A lower bound from overlapping impurity models for a C₁₃H₁₃ non-Kekulé triradical with one hexagon in the Hubbard model

The molecule is C₁₃H₁₃, with the SMILES [CH2]c1cc([CH2])c(C(=C)C=C)c([CH2])c1. Its 13 carbons, numbered in that order, have one π orbital each, and the 13 bonds are 1–2–3–4–5, 6–7–8, 9–10, 11–12, 2–13, 4–6, 6–11, 7–9 and 11–13. The Hamiltonian is H = −t Σ hᵢⱼ + U Σ nᵢ↑nᵢ↓, where hᵢⱼ = Σσ (c†ᵢσ cⱼσ + h.c.) hops along a bond. Here t = 1 and U = 1.5, so energies are in units of t.

We bound E₀, the lowest energy of this finite lattice model with 13 π electrons, by writing H as small impurity models plus free electrons.

Bounds are rounded outwards (lower ones down, upper ones up). Gaps and their percentages come from the printed numbers.

The Hückel levels are ±2.368, ±1.798, ±1.414, ±1.307, ±0.672 and 0 (three times), so 13 free electrons leave an open shell, with three in the three orbitals at 0. The best determinant found, with Sᶻ = 3/2, gives −10.885 and a matrix-product state of bond dimension 320 gives E₀ ≤ −11.287. The difference, 0.402, serves as the correlation energy.

Let P be the spin-summed density matrix of free electrons at a temperature τ. For τ = 0.3, the best of seven tried for single atoms, the chemical potential is 0.00 and the occupations, each rounded from its full value, are over 1.99 (×2), 1.98, 1.97, 1.81, 1.00 (×3), 0.19, 0.03, 0.02 and under 0.01 (×2). In P, atom i is tied to just one other orbital, its bath fᵢ ∝ Σ Pᵢⱼcⱼ over j ≠ i. Since 1.5n↑n↓ = 0.75(n − 1)² + 0.75(n − 1), we take from H, for each atom, the two-orbital piece 0.75(nᵢ − 1)² − vΣσ(c†ᵢσfᵢσ + h.c.), with fᵢ normalized. What remains has no interaction, and the lowest energies of all the parts add up to a lower bound, although the fᵢ overlap. A piece's lowest energy is 0.375 − √(0.140625 + 4v²). Below, fᵢ is row i of 100P, rounded and without its smallest entries, for the first of the equivalent atoms; v is tuned; and the slack is the piece's mean in the symmetry-averaged trial state less its bound.

atoms | fᵢ ∝ | v | energy ≥ | slack
1 | 62c₂ − 9c₄ − 9c₁₁ + 5c₇ − 3c₁₀ | 0.15 | −0.1053 | 0.095
2 | 62c₁ + 52c₃ + 52c₁₃ − 14c₆ − 9c₅ − 9c₁₂ + 5c₈ | 0.86 | −1.3855 | 0.034
3, 13 | 54c₄ + 52c₂ − 15c₁₁ − 6c₇ + 3c₁₀ | 0.22 | −0.2032 | 0.115
4, 11 | 63c₅ + 54c₃ + 47c₆ − 15c₁₃ − 11c₈ − 9c₁ − 6c₉ − 6c₁₂ | 0.89 | −1.4441 | 0.035
5, 12 | 63c₄ − 11c₇ − 9c₂ − 6c₁₁ + 5c₁₀ | 0.18 | −0.1449 | 0.099
6 | 47c₄ + 47c₇ + 47c₁₁ − 14c₂ − 13c₁₀ | 0.26 | −0.2662 | 0.119
7 | 68c₈ + 47c₆ + 45c₉ − 11c₅ − 11c₁₂ − 6c₃ − 6c₁₃ + 5c₁ | 0.56 | −0.8062 | 0.039
8 | 68c₇ − 23c₁₀ − 11c₄ − 11c₁₁ + 5c₂ | 0.19 | −0.1589 | 0.080
9 | 81c₁₀ + 45c₇ − 6c₄ − 6c₁₁ | 0.49 | −0.6743 | 0.023
10 | 81c₉ − 23c₈ − 13c₆ + 5c₅ + 5c₁₂ − 3c₁ + 3c₃ + 3c₁₃ | 0.33 | −0.3841 | 0.020

The 13 pieces add up to at least −7.3649. H's one-body matrix less theirs has eigenvalues e = ±1.256, ±0.739, ±0.253, ±0.237, ±0.003 and 0 (three times), and the remainder is Σ e(n − 1) over those orbitals. With 13 electrons Σ e(n − 1) is at least −4.977, so E₀ ≥ −4.977 − 7.3649 = −12.3419. The 13 pieces' slacks add up to 0.908, which is 86% of the 1.0549 between this and the upper bound.

With P unrounded, τ sets how far the baths reach. A piece can also be a bond with its baths (orthogonalized to it and each other), any one-body terms and tuned shares of U. Each bound is found and verified in about 0.1 s for atoms and 0.7 s for bonds, and gaps are shares of the correlation energy.

τ | neighbours' share of Σ Pᵢⱼ², i ≠ j | E₀ ≥ from 13 atoms | gap | E₀ ≥ from 13 bonds | gap
0.1 | 92% | −12.363 | 268% | −11.685 | 99%
0.2 | 93% | −12.348 | 264% | −11.677 | 97%
0.3 | 94% | −12.333 | 260% | −11.664 | 94%
0.5 | 97% | −12.371 | 270% | −11.645 | 89%
0.7 | 98% | −12.445 | 288% | −11.641 | 88%
1 | 99% | −12.550 | 314% | −11.662 | 93%
2 | 99.9% | −12.699 | 351% | −11.739 | 112%

At τ = 0.7, the 18 connected triples with their baths (up to six orbitals, 31 s) give E₀ ≥ −11.500, a gap of 53%. Without baths, the bounds and gaps are −15.120 (953%) for atoms, −13.900 (650%) for bonds, −12.842 (387%) for triples and −12.044 (188%) for connected sets of four. At best, −11.500 ≤ E₀ ≤ −11.287. At other U, the best of those temperatures give:

U | best determinant | E₀ ≤ | τ | E₀ ≥ from atoms | gap | τ | E₀ ≥ from bonds | gap
0.5 | −13.6759 | −13.7243 | 0.1 | −14.1023 | 781% | 0.1 | −13.8460 | 251%
1 | −12.259 | −12.447 | 0.2 | −13.174 | 387% | 0.3 | −12.699 | 134%
2 | −9.599 | −10.242 | 0.5 | −11.573 | 207% | 0.7 | −10.680 | 68%
4 | −5.973 | −7.098 | 1 | −9.029 | 172% | 1 | −7.729 | 56%
8 | −3.180 | −4.073 | 2 | −5.832 | 197% | 2 | −4.601 | 59%